A bound from hypervirial identities for a quadratic-plus-quartic potential in five dimensions

(a) A particle in five dimensions has H = −∇² + V with V = 2r⁴ + 2r² (ħ²/2m = 1). E₀ is its lowest energy. Bound E₀ from below using only the relations between the moments of an eigenstate.
(b) E₀ is its lowest energy with angular momentum ℓ = 2. The rest is as in (a).
(c) E₀ is its lowest energy with angular momentum ℓ = 3. The rest is as in (a).

Bounds are rounded outwards (lower ones down, upper ones up). Gaps and percentages come from the rounded numbers as printed.

(a) The ground state has no node, so work among radial states. Here ∇²ψ = ψ″ + 4ψ′/r, with weight r⁴.

In an eigenstate the commutator of H with rⁿ⁺¹ d/dr averages to zero. Eliminating ψ′² by the equation of motion leaves E⟨rⁿ⟩ = ⟨rⁿV + rⁿ⁺¹V′/(2n + 2)⟩ − (n(n − 3)(n + 3)/(4(n + 1)))⟨rⁿ⁻²⟩. A combination of these reads E⟨w⟩ = ⟨wU⟩, and if its weight w(r) is positive then E ≥ inf U.

Here
  n = 2: E⟨r²⟩ = ⟨10r⁶/3 + 8r⁴/3 + 5/6⟩
The weight w = r² gives wU = 10r⁶/3 + 8r⁴/3 + 5/6, and
  r²(U − 18/5) = 10r⁶/3 + 8r⁴/3 − 18r²/5 + 5/6 = (r² − 2/5)²(10r²/3 + 125/24) + r⁴/8 + r²/30 ≥ 0
so E₀ ≥ 18/5 = 3.6.

Add
  n = 4: E⟨r⁴⟩ = ⟨14r⁸/5 + 12r⁶/5 − 7r²/5⟩
  n = 6: E⟨r⁶⟩ = ⟨18r¹⁰/7 + 16r⁸/7 − 81r⁴/14⟩
The weight w = r⁶ − 10r⁴/3 + 3r² = r²(r² − 5/3)² + 2r²/9 gives wU = 18r¹⁰/7 − 148r⁸/21 + 2r⁶ + 31r⁴/14 + 14r²/3 + 5/2, and
  r²(3r⁴ − 10r² + 9)(U − 32/5) = 54r¹⁰/7 − 148r⁸/7 − 66r⁶/5 + 989r⁴/14 − 218r²/5 + 15/2 = (r² − 3/8)²[(r² − 2)²(54r²/7 + 23/2) + 4(r² − 4/3)² + 23r²/3360 + 2/9] + 787r⁴/6720 + 2043r²/71680 ≥ 0
so E₀ ≥ 32/5 = 6.4.

Upper bound. The mean energy of any trial state is at least E₀. The state ψ = e^(−ar²/2) has ⟨rⁿ⁺²⟩/⟨rⁿ⟩ = (n + 5)/(2a), and kinetic energy 5a/2. So ⟨H⟩ = 5a/2 + 35/(2a²) + 5/a, which has a minimum near a = 2.69, and a = 8/3 gives E₀ ≤ 20/3 + 315/128 + 15/8 = 4225/384 < 11.003.

So 6.400 ≤ E₀ ≤ 11.003, a gap of 42% of the zero-point energy. Numerically (uncertified) E₀ ≈ 10.9518. On the same scale the lower bounds 3.600 and 6.400 miss it by 67% and 42%, and the upper by 0.47%.

(b) Writing ψ = r²Yf(r), with Y a spherical harmonic, makes f a radial function in 9 dimensions, with ∇²f = f″ + 8f′/r and weight r⁸.

Eliminating f′² by the equation of motion leaves E⟨rⁿ⟩ = ⟨rⁿV + rⁿ⁺¹V′/(2n + 2)⟩ − (n(n − 7)(n + 7)/(4(n + 1)))⟨rⁿ⁻²⟩.

Here
  n = 2: E⟨r²⟩ = ⟨10r⁶/3 + 8r⁴/3 + 15/2⟩
The weight w = r² gives wU = 10r⁶/3 + 8r⁴/3 + 15/2, and
  r²(U − 40/3) = 10r⁶/3 + 8r⁴/3 − 40r²/3 + 15/2 = (r² − 1)²(10r²/3 + 10/3) + 6(r² − 5/6)² ≥ 0
so E₀ ≥ 40/3 > 13.3.

Upper bound. The state f = e^(−ar²/2) has ⟨rⁿ⁺²⟩/⟨rⁿ⟩ = (n + 9)/(2a), and kinetic energy 9a/2. So ⟨H⟩ = 9a/2 + 99/(2a²) + 9/a, which has a minimum near a = 3.04, and a = 3 gives E₀ ≤ 27/2 + 11/2 + 3 = 22.

So 13.3 ≤ E₀ ≤ 22.0, a gap of 40% of the height above the bottom of the well. Numerically (uncertified) E₀ ≈ 21.92. On the same scale the lower bound misses it by 39%, and the upper by 0.36%.

(c) Writing ψ = r³Yf(r), with Y a spherical harmonic, makes f a radial function in 11 dimensions, with ∇²f = f″ + 10f′/r and weight r¹⁰.

Eliminating f′² by the equation of motion leaves E⟨rⁿ⟩ = ⟨rⁿV + rⁿ⁺¹V′/(2n + 2)⟩ − (n(n − 9)(n + 9)/(4(n + 1)))⟨rⁿ⁻²⟩.

Here
  n = 2: E⟨r²⟩ = ⟨10r⁶/3 + 8r⁴/3 + 77/6⟩
The weight w = r² gives wU = 10r⁶/3 + 8r⁴/3 + 77/6, and
  r²(U − 55/3) = 10r⁶/3 + 8r⁴/3 − 55r²/3 + 77/6 = (r² − 1)²(10r²/3 + 29/6) + (9/2)(r² − 4/3)² ≥ 0
so E₀ ≥ 55/3 > 18.333.

Upper bound. Take f = φ = √r·e^(−7r²/4), so that f′/φ = 1/(2r) − 7r/2. Averaging over the normalized φ², ⟨rⁿ⁺²⟩/⟨rⁿ⟩ = (n + 12)/7, so ⟨1/r²⟩ = 7/10, ⟨r²⟩ = 12/7 and ⟨r⁴⟩ = 24/7. Then
  kinetic = ⟨49r²/4 − 7/2 + 1/(4r²)⟩ = 21 − 7/2 + 7/40 = 707/40
  potential = ⟨2r⁴ + 2r²⟩ = 48/7 + 24/7 = 72/7
and E₀ ≤ 707/40 + 72/7 = 7829/280 < 27.961.

So 18.333 ≤ E₀ ≤ 27.961, a gap of 34% of the height above the bottom of the well. Numerically (uncertified) E₀ ≈ 27.9313. On the same scale the lower bound misses it by 34%, and the upper by 0.11%.